Raising a lower bound with cutting planes, one fixed square at a time: 5 electrons in 5 orbitals of the thioformyl radical with its C–H bond stretched to 1.60 Å

The thioformyl radical (CHS, SMILES [CH]=S), with its C–H bond stretched from 1.08 to 1.60 Å. Bond lengths in Å: C–S 1.56. We keep 5 electrons in 5 localized ROHF/6-31G* orbitals of the doublet, and freeze the other 18. Filled in the mean field: 1 = σ(C–H), 2 = π(C–S). Half filled: 3 = σ*(S–C–H). Empty: 4 = π*(C–S), 5 = σ*(C–H).

Let a_p and b_p remove an up and a down electron from orbital p, and E_pq = a_p†a_q + b_p†b_q. Then H = Σ h_pq E_pq + ½ Σ (pq|rs) (E_pq E_rs − δ_qr E_ps) is defined by these rounded integrals, with h_pq = h_qp and (pq|rs) = (qp|rs) = (rs|pq). Any others are set to zero. That can drop small repulsion integrals, apart from their mean field, which we add to h. With that and the rounding, this H is only a model of the active space. Energies are in millihartree.
h11 = −2140, h22 = −1751, h33 = −1752, h44 = −1726, h55 = −1630, h13 = 121, h15 = −219, h24 = −246, h35 = −59
(11|11) = 558, (11|22) = 294, (11|33) = 417, (11|44) = 404, (11|55) = 504, (22|22) = 419, (22|33) = 320, (22|44) = 399, (22|55) = 307, (33|33) = 424, (33|44) = 393, (33|55) = 404, (44|44) = 478, (44|55) = 393, (55|55) = 517
(12|12) = 14, (13|13) = 82, (14|14) = 45, (15|15) = 113, (23|23) = 10, (24|24) = 109, (25|25) = 7, (34|34) = 26, (35|35) = 75, (45|45) = 18
(11|13) = −9, (11|15) = 62, (11|24) = 110, (11|35) = −46, (22|13) = −31, (22|15) = 53, (22|24) = −15, (22|35) = 51, (33|13) = −57, (33|15) = 34, (33|24) = 70, (33|35) = 17, (44|13) = −62, (44|15) = 91, (44|24) = 74, (44|35) = 46, (55|13) = 18, (55|15) = 31, (55|24) = 89, (55|35) = −39
(12|14) = 25, (12|23) = −6, (12|25) = 5, (12|34) = −12, (12|45) = 11, (13|15) = −52, (13|24) = −26, (13|35) = −46, (14|23) = −11, (14|25) = 10, (14|34) = −23, (14|45) = 19, (15|24) = 35, (15|35) = 50, (23|25) = 2, (23|34) = 10, (23|45) = −2, (24|35) = −5, (25|45) = 8

E₀ is the lowest energy of this finite-basis H for 5 electrons with total spin 1/2. ⟨H⟩ is linear in the moments γ_pq = ⟨E_pq⟩ and Γ(pq|rs) = ⟨E_pq E_rs⟩ − δ_qr γ_ps, the spin-free one- and two-electron reduced density matrices (RDMs). As H is real, we can take the state to be real, with γ_pq = γ_qp and Γ(pq|rs) = Γ(rs|pq) = Γ(qp|sr). Minimizing ⟨H⟩ over all values of the moments that meet a chosen set of necessary conditions is a semidefinite program, and gives a lower bound (the variational 2-RDM method, or bootstrap).

Our operators are the excitations E_pq, the triplet excitations M_pq = √6 b_p†a_q, the singlet pairs S_pq = b_q a_p + b_p a_q, the triplet pairs T_pq = √6 a_q a_p, the hole pairs S† and T†, and c_p = √2 a_p and c†. The square roots only clear fractions. Averaging a state over all directions of its spin leaves γ and Γ unchanged, so we always do so, for trial states too. Then γ and Γ determine the averages of our operators' products. Normal ordering gives
⟨M_pq†M_rs⟩ = 3δ_pr γ_qs − Γ(qp|rs) − 2Γ(qs|rp)
⟨S_pq†S_rs⟩ = Γ(pr|qs) + Γ(ps|qr)
⟨T_pq†T_rs⟩ = Γ(pr|qs) − Γ(ps|qr)
For holes, add 2δ_pq w_rs + 2δ_rs w_pq − δ_ps w_rq − δ_rq w_ps to each Γ(pq|rs), where w = δ − γ.

The N-representability conditions that we impose are:
- Sum rules, two for the number of electrons and one for the total spin: Σ γ_pp = 5, Σ_r Γ(pq|rr) = 4γ_pq and Σ Γ(pq|qp) = −4.
- Box bounds: 0 ≤ γ_pp ≤ 2, 0 ≤ Γ(pp|qq) ≤ 4, and any other γ is within ±1 and Γ within ±2.
- ⟨A†A⟩ ≥ 0 for each single operator A above.
- The square O†O has ⟨O†O⟩ ≥ 0 for every real combination O of the operators in a chosen basis, so that their moment matrix ⟨A†B⟩ is positive semidefinite. It has a block for each type of operator, and the constant 1 counts as type E. Complete blocks give the P (S, T), Q (S†, T†) and G (E, M) conditions.

This H is small enough to diagonalize, so we do that first. To make a trial state, we take the main kets of the exact lowest state, and optimize and round their amplitudes. This trial state, which we don't normalize, gives an upper bound. In its kets, pq creates the singlet pair a_p†b_q† + a_q†b_p†, pp creates a_p†b_p†, and a lone p creates a_p†.
ψ = 50|11 22 3⟩ − 9|11 44 3⟩ − 6|22 55 3⟩ + 4|13 22 5⟩ − 3|11 23 4⟩ − 3|22 33 5⟩ + 3|22 55 1⟩ + 2|12 33 4⟩ + 2|15 22 3⟩ − 2|22 44 1⟩ − 2|22 44 3⟩ + |11 24 5⟩ + |12 45 3⟩ − |13 44 5⟩ − |15 24 3⟩ + |44 55 3⟩
Its energy is U ≈ −6079.582, and its correlation energy, counted from its first ket, is 53. The orbitals hold 1.94, 1.92, 1.00, 0.08 and 0.05 electrons, each rounded separately. By the gap we mean U minus the lower bound, and by a gain or loss a rise or fall of the lower bound. We also solve with complete blocks beforehand, and use that bound and E₀ to judge our progress and decide when to stop.

We start with these operators in the basis:
Complete blocks: E, T
The bound is then −6159.3.

Instead of enlarging the basis, we now add cutting planes: single conditions ⟨O†O⟩ ≥ 0, in which O has up to 5 terms with fixed coefficients. The most violated cut on a few operators is the lowest eigenvector of their moment matrix at the minimizer. We also try 1 − θ times that matrix plus θ times the trial state's, which favours an O that nearly annihilates ψ. The eigenvectors are scaled and rounded to integers.

If the square averages to −v at the minimizer and to s in ψ, then moving the minimizer a fraction v/(v + s) of the way to ψ satisfies the cut. So its gain has the ceiling gap × v/(v + s). At each step we search all the operators, in the basis or not, for small sets that give a violated cut, and shortlist up to ten by cheap estimates that use ψ. We make their cuts for θ = 0, 0.5, 0.8 and 0.95, and discard any that the minimizer satisfies. We try the rest by solving again, and keep the best. Those that we show or work through are picked afterwards: the winner, and a random sample that favours cuts from the same set. Choices are made before rounding, and ties or very near ties are broken arbitrarily. Gains, losses and computed bounds follow from the rounded gaps, so a very small gain or loss shows as zero. Moments, matrix entries, weights and other diagnostics are each rounded from unrounded values, so they can disagree in the last digits, or show as zero when small. Numbers are computed in floating point unless they are called proved. Proved bounds are rounded outwards, and the windows between them come from the printed numbers, as do percentages. By the minimizer we mean the optimal moments, taken near their analytic centre if they aren't unique.

The dual solution is a certificate: it writes ⟨H⟩ as the bound plus nonnegative terms, such as weighted squares. A term's slack is its value in ψ, so the slacks add up to the gap and show where the bound, or ψ, falls short. In a tight certificate, an operator's square can therefore have a large weight only if the operator nearly annihilates ψ. A certificate's split into squares isn't unique, so squares that we quote in different places can come from different splits.

Step 1. The gap is 79.7. We try 26 cuts, and show 8.
Slack in each block or other part of the certificate, leaving out any that rounds to zero: box bounds 2, single operators 8, E 69, T 1.
Terms with most slack, taking at most one from each block: the square of E15 − 0.82 E13 + 0.75 E24 + 0.62 + … with weight 89 has 19.
The minimizer has Γ(35|35) = −0.28 (0.00 in ψ; coefficient 75 in ⟨H⟩, counting every term with this moment) and Γ(13|13) = −0.36 (0.00 in ψ; coefficient 82 in ⟨H⟩). For A = S33, B = S55 and C = S11,
⟨A†A⟩ = 2Γ(33|33) = 0
⟨A†B⟩ = 2Γ(35|35) = −0.562, ⟨B†B⟩ = 2Γ(55|55) = 0
⟨A†C⟩ = 2Γ(13|13) = −0.71, ⟨B†C⟩ = 2Γ(15|15) = −1.10, ⟨C†C⟩ = 2Γ(11|11) = 3.65
In ψ, these entries are 0.025; 0, 0.07; 0, −0.46, 3.84.
θ | O | ⟨O†O⟩ | in ψ | ceiling | gain
0 | 2A + 2B + C | −8.1 | 2.4 | 61 | 14.5
0.5 | 3A + 3B + C | −17 | 1.9 | 72 | 16.2
0.8 | 5B + 4A + C | −36 | 1.4 | 77 | 15.3
0.95 | 6B + 4A + C | −42 | 1.2 | 77 | 14.9
0.95 | 5 M24 − M42 | −17 | 0.6 | 77 | 10.4
0.5 | 6 S44 + 2 S22 + S11 | −29 | 6.0 | 66 | 12.7
0 | 2 S33 + 2 S55 + S11 + S44 | −11 | 2.3 | 66 | 20.0
0.8 | 5 S11† + 4 S33† + S55† | −39 | 1.5 | 77 | 15.7
We keep the square of 2 S33 + 2 S55 + S11 + S44. Since S55 takes an electron from the nearly empty σ*(C–H), it nearly annihilates ψ, and its square averages to only 0.068 there.

Step 2. The gap is 59.7. We try 16 cuts, and show 6.
The minimizer has Γ(24|24) = −0.70 (−0.34 in ψ; coefficient 109 in ⟨H⟩) and Γ(22|22) = 1.72 (1.91 in ψ). For A = S22† and B = S44†,
⟨A†A⟩ = 4 − 4γ22 + 2Γ(22|22) = 0
⟨A†B⟩ = 2Γ(24|24) = −1.40, ⟨B†B⟩ = 4 − 4γ44 + 2Γ(44|44) = 3.43
In ψ, these entries are 0.124; −0.682, 3.805.
θ | O | ⟨O†O⟩ | in ψ | ceiling | gain
0 | 3A + B | −5.0 | 0.83 | 51 | 9.0
0.8 | 4A + B | −7.8 | 0.33 | 57 | 9.4
0.95 | 5A + B | −11 | 0.1 | 59 | 8.8
0 | 5 M15 − M51 | −5.3 | 2.0 | 43 | 3.4
0.8 | 4 M24 − M42 | −12 | 0.8 | 56 | 10.5
0 | 3 S44 − S13 + S22 | −6.4 | 1.5 | 48 | 9.2
We keep the square of 4 M24 − M42. To see why M24 and M42 go together, note that M24|11 44 3⟩ = −M42|11 22 3⟩. These kets have amplitudes −9 and 50 in ψ, so they cancel in M24 − 0.18 M42. Its square averages to 0.020 in ψ, against 0.20 for M24 alone.

Step 3. The gap is 49.2. We try 21 cuts, and show 7.
Slack by part: single operators 6.1, E 34.3, cuts 8.3, T 0.5.
Terms with most slack: the square of E15 − 0.8 E13 + 0.74 E24 + 0.73 + … with weight 93 has 10; the square of S33 + S55 + 0.5 S11 + 0.5 S44 with weight 13 has 7.
The minimizer has Γ(15|15) = −0.36 (−0.23 in ψ; coefficient 113 in ⟨H⟩) and Γ(11|55) = 0.07 (0.02 in ψ). For A = M15, B = M31 and C = M51,
⟨A†A⟩ = 3γ55 − 2Γ(11|55) − Γ(15|51) = 0
⟨A†B⟩ = −3Γ(13|15) = −0.335, ⟨B†B⟩ = 3γ11 − 2Γ(11|33) − Γ(13|31) = 2.95
⟨A†C⟩ = −3Γ(15|15) = 1.09, ⟨B†C⟩ = −2Γ(11|35) − Γ(13|51) = 0.08, ⟨C†C⟩ = 3γ11 − 2Γ(11|55) − Γ(15|51) = 5.65
In ψ, these entries are 0.1229; −0.166, 2.91; 0.684, 0.014, 5.79.
θ | O | ⟨O†O⟩ | in ψ | ceiling | gain
0 | 6A + B − C | −8.7 | 2.9 | 37 | 4.1
0.5 | 11A − 2C + B | −30 | 7.1 | 40 | 4.6
0.8 | 13A − 2C + B | −40 | 6.9 | 42 | 5.0
0.95 | 15A − 2C + B | −50 | 7.6 | 43 | 5.1
0.95 | 7 M15 − M51 | −10 | 2.2 | 40 | 4.3
0.95 | 8 S11† + 8 S22† + 5 S33† + 2 S44† + S55† | −74 | 1.8 | 48 | 3.7
0.5 | 5 S11† + 4 S33† + S55† | −17 | 1.5 | 45 | 2.4
We keep the square of 15 M15 − 2 M51 + M31. Note that M15|22 55 3⟩ = −M51|11 22 3⟩. These kets have amplitudes −6 and 50 in ψ, so they cancel in M15 − 0.12 M51. Its square averages to 0.042 in ψ, against 0.12 for M15 alone.

Step 4. The gap is 44.1. We try 16 cuts, and show 5.
The minimizer has Γ(13|13) = −0.22 (0.00 in ψ; coefficient 82 in ⟨H⟩). For A = S11† and B = S33†,
⟨A†A⟩ = 4 − 4γ11 + 2Γ(11|11) = 0.11
⟨A†B⟩ = 2Γ(13|13) = −0.446, ⟨B†B⟩ = 4 − 4γ33 + 2Γ(33|33) = 0.11
In ψ, these entries are 0.074; 0, 0.022.
θ | O | ⟨O†O⟩ | in ψ | ceiling | gain
0 | A + B | −0.67 | 0.10 | 38 | 2.2
0.95 | 2B + A | −1.2 | 0.16 | 39 | 1.1
0.5 | M11 + M44 | −0.24 | 0.12 | 29.4 | 0.4
0.95 | 17 M14 − M41 + M43 | −43 | 6.2 | 39 | 0.9
0 | 3 S11† + 3 S33† + 2 S22† + S44† | −11 | 1.9 | 38 | 3.3
We keep the square of 3 S11† + 3 S33† + 2 S22† + S44†. Since S22† puts an electron into the nearly full π(C–S), it nearly annihilates ψ, and its square averages to only 0.12 there.

Step 5. The gap is 40.8. We try 28 cuts, and show 8.
The minimizer has Γ(14|34) = 0.21 (0.04 in ψ; coefficient −46 in ⟨H⟩) and Γ(11|44) = 0.26 (0.15 in ψ). For A = M14 and B = M43,
⟨A†A⟩ = 3γ44 − 2Γ(11|44) − Γ(14|41) = 0
⟨A†B⟩ = −3Γ(14|34) = −0.63, ⟨B†B⟩ = 3γ33 − 2Γ(33|44) − Γ(34|43) = 2.73
In ψ, these entries are 0.031; −0.11, 2.88.
θ | O | ⟨O†O⟩ | in ψ | ceiling | gain
0 | 4A + B | −2.3 | 2.5 | 19.6 | 0.5
0.5 | 6A + B | −4.8 | 2.7 | 26.1 | 0.6
0.8 | 10A + B | −10 | 3.8 | 30 | 0.5
0.95 | 14A + B | −15 | 5.9 | 29.3 | 0.3
0 | 6 M14 − M41 + M43 | −9.0 | 5.7 | 25.0 | 1.0
0.5 | 7 M15 + 7 M24 − 2 M42 + M31 − M51 | −26 | 3.6 | 36 | 2.1
0.5 | 4 S33 − 4 S44 − S22 | −8.4 | 0.94 | 37 | 0.7
0.5 | T13† − T15† | −0.13 | 0.049 | 30 | 0.8
We keep the square of 7 M15 + 7 M24 − 2 M42 + M31 − M51.

Step 6. The gap is 38.7. We try 19 cuts, and show 5.
The minimizer has γ35 = −0.05 (−0.01 in ψ; coefficient −118 in ⟨H⟩) and Γ(11|33) = 1.76 (1.94 in ψ). For A = T13† and B = T15†,
⟨A†A⟩ = 6 − 3γ11 − 3γ33 + Γ(11|33) − Γ(13|31) = 0.01
⟨A†B⟩ = −3γ35 + Γ(11|35) − Γ(13|51) = 0.069, ⟨B†B⟩ = 6 − 3γ11 − 3γ55 + Γ(11|55) − Γ(15|51) = 0
In ψ, these entries are 0.071; 0.0376, 0.053.
θ | O | ⟨O†O⟩ | in ψ | ceiling | gain
0 | A − B | −0.13 | 0.049 | 28.1 | 1.0
0 | 5 M14 − M41 | −4.1 | 4.2 | 19.1 | 0.3
0.5 | 8 M14 − M41 + M43 | −16 | 5.2 | 29.2 | 1.1
0.5 | 4 S44 − 3 S33 − S13 + S22 | −8.3 | 1.1 | 34 | 1.4
0 | T13† − T15† − T24† | −0.29 | 0.034 | 35 | 1.7
We keep the square of T13† − T15† − T24†.

Step 7. The gap is 37.0. We try 27 cuts, and show 7.
The minimizer has Γ(14|34) = 0.21 (0.04 in ψ; coefficient −46 in ⟨H⟩) and Γ(11|44) = 0.24 (0.15 in ψ). For A = M14 and B = M43,
⟨A†A⟩ = 3γ44 − 2Γ(11|44) − Γ(14|41) = 0
⟨A†B⟩ = −3Γ(14|34) = −0.64, ⟨B†B⟩ = 3γ33 − 2Γ(33|44) − Γ(34|43) = 2.81
In ψ, these entries are 0.031; −0.11, 2.88.
θ | O | ⟨O†O⟩ | in ψ | ceiling | gain
0 | 4A + B | −2.3 | 2.5 | 17.7 | 0.3
0.5 | 6A + B | −4.9 | 2.7 | 23.9 | 0.4
0.8 | 10A + B | −10 | 3.8 | 26.8 | 0.3
0.95 | 14A + B | −15 | 5.9 | 26.6 | 0.2
0.95 | 15 M15 − 2 M51 − M13 − M35 − M53 | −4.0 | 7.7 | 12.6 | 0.2
0 | 3 S44 − 2 S33 − S13 + S22 | −4.7 | 1.6 | 27.6 | 1.0
0 | 4 S22† − 3 S33† + S44† | −7.1 | 0.53 | 34 | 0.6
We keep the square of 3 S44 − 2 S33 − S13 + S22. Note that S44|11 44 3⟩ = S22|11 22 3⟩. These kets have amplitudes −9 and 50 in ψ, so they cancel in S44 + 0.18 S22. Its square averages to 0.014 in ψ, against 0.14 for S44 alone.

Step 8. The gap is 36.0. We try 27 cuts, and show 9.
Slack by part: single operators 1.1, E 25.6, cuts 8.9, T 0.4.
Terms with most slack: the square of E24 − 0.7 E22 − 0.42 E13 + 0.9 + … with weight 119 has 6; the square of S33 + S55 + 0.5 S11 + 0.5 S44 with weight 9.0 has 5.
The minimizer has Γ(22|22) = 1.81 (1.91 in ψ) and Γ(23|23) = 0.09 (0.00 in ψ; coefficient 10 in ⟨H⟩). For A = S22†, B = S33† and C = S44†,
⟨A†A⟩ = 4 − 4γ22 + 2Γ(22|22) = 0.15
⟨A†B⟩ = 2Γ(23|23) = 0.17, ⟨B†B⟩ = 4 − 4γ33 + 2Γ(33|33) = 0.19
⟨A†C⟩ = 2Γ(24|24) = −0.88, ⟨B†C⟩ = 2Γ(34|34) = −0.03, ⟨C†C⟩ = 4 − 4γ44 + 2Γ(44|44) = 3.69
In ψ, these entries are 0.124; 0, 0.02; −0.682, 0, 3.81.
θ | O | ⟨O†O⟩ | in ψ | ceiling | gain
0 | 4A − 2B + C | −2.8 | 0.42 | 31 | 0.3
0.5 | 5A − 2B + C | −3.9 | 0.17 | 34 | 0.3
0.95 | 11A − 3B + 2C | −15 | 0.4 | 35 | 0.4
0.5 | M11 + M44 | −0.23 | 0.12 | 23.7 | 0.3
0.8 | 13 M15 − 3 M13 + 2 M35 − 2 M51 − M53 | −13 | 7.8 | 22.5 | 0.9
0 | 5 M14 − M21 − M41 | −3.8 | 4.2 | 17.1 | 0.2
0.5 | 8 M14 − M41 + M43 | −12 | 5.2 | 25.1 | 0.4
0.8 | 13 S44 + 11 S55 + 3 S22 + 2 S11 | −41 | 2.6 | 34 | 0.5
0.95 | 15 S22† + 6 S11† + 3 S44† + S55† | −36 | 1.2 | 35 | 0.7
We keep the square of 13 M15 − 3 M13 + 2 M35 − 2 M51 − M53.

Step 9. The gap is 35.1. We try 23 cuts, and show 7.
The minimizer has Γ(14|14) = −0.33 (−0.07 in ψ; coefficient 45 in ⟨H⟩) and Γ(22|22) = 1.81 (1.91 in ψ). For A = S11†, B = S22†, C = S44† and D = S55†,
⟨A†A⟩ = 4 − 4γ11 + 2Γ(11|11) = 0.12
⟨A†B⟩ = 2Γ(12|12) = 0.044, ⟨B†B⟩ = 4 − 4γ22 + 2Γ(22|22) = 0.15
⟨A†C⟩ = 2Γ(14|14) = −0.656, ⟨B†C⟩ = 2Γ(24|24) = −0.86, ⟨C†C⟩ = 4 − 4γ44 + 2Γ(44|44) = 3.65
⟨A†D⟩ = 2Γ(15|15) = −0.55, ⟨B†D⟩ = 2Γ(25|25) = −0.48, ⟨C†D⟩ = 2Γ(45|45) = 0.02, ⟨D†D⟩ = 4 − 4γ55 + 2Γ(55|55) = 3.84
In ψ, these entries are 0.074; 0.0266, 0.124; −0.148, −0.682, 3.805; −0.456, −0.003, 0.01, 3.86.
θ | O | ⟨O†O⟩ | in ψ | ceiling | gain
0 | 5A + 5B + 2C + D | −13 | 4.2 | 26.5 | 0.8
0.5 | 6B + 5A + 2C + D | −15 | 3.1 | 29.1 | 0.9
0.8 | 8B + 6A + 2C + D | −21 | 1.4 | 33 | 0.8
0.95 | 15B + 6A + 3C + D | −39 | 1.2 | 34 | 0.8
0.8 | 3 M44 + 2 M11 − M24 | −1.9 | 0.71 | 25.6 | 0.3
0.5 | 8 M14 − M41 + M43 | −14 | 5.2 | 25.6 | 0.7
0 | 4 S44 + 3 S55 + S11 + S22 | −5.2 | 1.3 | 28.1 | 0.7
We keep the square of 6 S22† + 5 S11† + 2 S44† + S55†. Note that S11†|22 55 3⟩ = S55†|11 22 3⟩. These kets have amplitudes −6 and 50 in ψ, so they cancel in S11† + 0.12 S55†. Its square averages to 0.020 in ψ, against 0.074 for S11† alone.

Step 10. The gap is 34.2. We try 19 cuts, and show 6.
The minimizer has Γ(12|12) = 0.11 (0.01 in ψ; coefficient 14 in ⟨H⟩) and Γ(12|14) = −0.08 (0.00 in ψ; coefficient 50 in ⟨H⟩). For A = M12, B = M14 and C = M21,
⟨A†A⟩ = 3γ22 − 2Γ(11|22) − Γ(12|21) = 0.02
⟨A†B⟩ = 3γ24 − 2Γ(11|24) − Γ(12|41) = 0.01, ⟨B†B⟩ = 3γ44 − 2Γ(11|44) − Γ(14|41) = 0
⟨A†C⟩ = −3Γ(12|12) = −0.325, ⟨B†C⟩ = −3Γ(12|14) = 0.23, ⟨C†C⟩ = 3γ11 − 2Γ(11|22) − Γ(12|21) = 0.28
In ψ, these entries are 0.15; 0.00, 0.03; −0.04, −0.007, 0.21.
θ | O | ⟨O†O⟩ | in ψ | ceiling | gain
0 | A − B + C | −0.83 | 0.32 | 24.7 | 0.8
0.8 | 2B − A − C | −1.3 | 0.43 | 25.7 | 0.5
0.5 | 2 M11 + 2 M44 − M24 | −1.6 | 0.54 | 25.6 | 0.7
0 | 6 S44 + 3 S24 − 2 S13 + S11 + S22 | −9.3 | 4.9 | 22.4 | 1.4
0.5 | S11† − S22† + S24† | −0.68 | 0.12 | 29.1 | 1.6
0.8 | 3 S24† + 2 S11† − 2 S22† + S33† | −4.3 | 0.49 | 31 | 2.2
We keep the square of 3 S24† + 2 S11† − 2 S22† + S33†.

Step 11. The gap is 32.0. We try 19 cuts, and show 7.
The minimizer has Γ(22|24) = 0.087 (0.055 in ψ; coefficient −30 in ⟨H⟩) and Γ(22|22) = 1.87 (1.91 in ψ). For A = S22†, B = S24† and C = S44†,
⟨A†A⟩ = 4 − 4γ22 + 2Γ(22|22) = 0.198
⟨A†B⟩ = −2γ24 + 2Γ(22|24) = 0.116, ⟨B†B⟩ = 2 − γ22 − γ44 + Γ(22|44) + Γ(24|42) = 0.04
⟨A†C⟩ = 2Γ(24|24) = −0.836, ⟨B†C⟩ = −2γ24 + 2Γ(24|44) = −0.17, ⟨C†C⟩ = 4 − 4γ44 + 2Γ(44|44) = 3.61
In ψ, these entries are 0.124; 0.0221, 0.013; −0.682, −0.11, 3.81.
θ | O | ⟨O†O⟩ | in ψ | ceiling | gain
0 | 5A − 4B + C | −2.4 | 0.29 | 28.6 | 1.0
0.8 | 6A − 5B + C | −3.6 | 0.19 | 30 | 1.1
0.95 | 6A − 3B + C | −2.1 | 0.07 | 31 | 0.4
0.5 | 5 S44 + 3 S35 − 2 S13 + S22 | −9.0 | 1.8 | 26.7 | 2.4
0.8 | 6 S44 − S13 + S22 | −5.1 | 0.64 | 28.4 | 0.6
0.5 | 4 S13† − 4 S22† − 2 S33† − S35† − S44† | −7.2 | 0.69 | 29.2 | 1.5
0.8 | 9 S22† − 8 S13† + 2 S44† + S35† | −19 | 1.5 | 30 | 0.8
We keep the square of 5 S44 + 3 S35 − 2 S13 + S22.

Steps 12 to 20, showing only what we keep:
step | gap | θ | O | ⟨O†O⟩ | in ψ | ceiling | gain
12 | 29.59 | 0.95 | 8 S55 + 5 S33 + S11 | −13 | 1.5 | 26.5 | 1.03
13 | 28.56 | 0.8 | 6 S55 + 4 S33 + 2 S44 + S11 | −5.8 | 1.4 | 23.0 | 1.71
14 | 26.85 | 0 | 8 S24† − 6 S22† − S44† | −5.2 | 0.56 | 24.2 | 0.74
15 | 26.11 | 0 | 6 S11† + 4 S24† − S35† + S44† + S55† | −5.4 | 2.2 | 18.6 | 0.40
16 | 25.71 | 0 | 7 S11† + 4 S33† − S35† + S44† + S55† | −7.9 | 2.5 | 19.5 | 1.32
17 | 24.39 | 0 | 4 S22† − 3 S13† + 2 S33† + S44† | −3.7 | 0.53 | 21.3 | 0.53
18 | 23.86 | 0.5 | 7 S13† + 5 S11† − 2 S35† + S55† | −4.3 | 1.1 | 19.0 | 0.26
19 | 23.60 | 0.5 | 12 T15† − 8 T13† + T35† | −7.3 | 5.7 | 13.3 | 0.49
20 | 23.11 | 0 | 7 S35 − 5 S55 − 3 S24 − 2 S13 − S11 | −5.1 | 1.2 | 18.7 | 0.32

With 20 cuts, the bound is −6102.37 and the gap is 22.79. We stop here to keep the program small. These are the cuts' weights in the final certificate, and what each is now worth:
step | gain when added | weight now | loss if removed now
1 | 20.0 | 0 | 0.00
2 | 10.5 | 0 | 0.00
3 | 5.1 | 0 | 0.00
4 | 3.3 | 0 | 0.00
5 | 2.1 | 0.16 | 3.70
6 | 1.7 | 6.4 | 0.62
7 | 1.0 | 0 | 0.00
8 | 0.9 | 0.011 | 0.02
9 | 0.9 | 0.23 | 2.55
10 | 2.2 | 0.47 | 0.17
11 | 2.4 | 0.50 | 2.47
12 | 1.03 | 0.001 | 0.00
13 | 1.71 | 0.37 | 1.19
14 | 0.74 | 0.34 | 0.90
15 | 0.40 | 0.15 | 0.23
16 | 1.32 | 0.39 | 2.15
17 | 0.53 | 0.31 | 0.77
18 | 0.26 | 0.20 | 0.64
19 | 0.49 | 0.16 | 0.77
20 | 0.32 | 0.11 | 0.32
Putting the cuts' terms into the basis instead (28 more operators), so that the solver can choose the coefficients, leaves a gap of 19.11.

For comparison, we can always take the most violated cut that we find, with θ = 0. To offset the factors √6, we divide the violations in blocks M, T and T† by 3 before comparing them. That gives these cuts and gaps: 2 S33 + 2 S55 + S11 + S44 → 59.7; 3 S44 − S13 + S22 → 50.5; 3 S11† + 3 S22† + 3 S33† + S44† → 47.3; 3 S22† − 2 S33† + S44† → 46.0; 4 S55 + 3 S44 + S11 + S22 → 44.6; 4 S11† + 3 S13† − S35† + S55† → 40.0; 4 S44 − 4 S55 − 3 S33 − S13 + S22 → 38.7; 5 S11† − 3 S22† + 3 S33† + 2 S24† + S55† → 37.6; 4 S44 + 3 S33 − S13 + S22 → 35.4; 6 S22† + 5 S11† + 2 S44† + S55† → 34.1. After as many cuts, the search above had 32.0.

Completing every block, which gives all of P, Q and G, would leave a gap of 15.89. Adding the T1 and T2 conditions as well, ⟨O†O + OO†⟩ ≥ 0 for every cubic O, would leave 3.82.

The sum-of-squares certificate for the conditions that we chose, rounded to rational numbers and verified in exact arithmetic, proves E₀ ≥ −6102.38.

With the trial state, we have proved −6102.38 ≤ E₀ ≤ −6079.58, a window of 22.80, or 43% of ψ's correlation energy. Our earlier diagonalization gave E₀ ≈ −6082.13, so the lower bound is off by 20.25 and the upper by 2.55.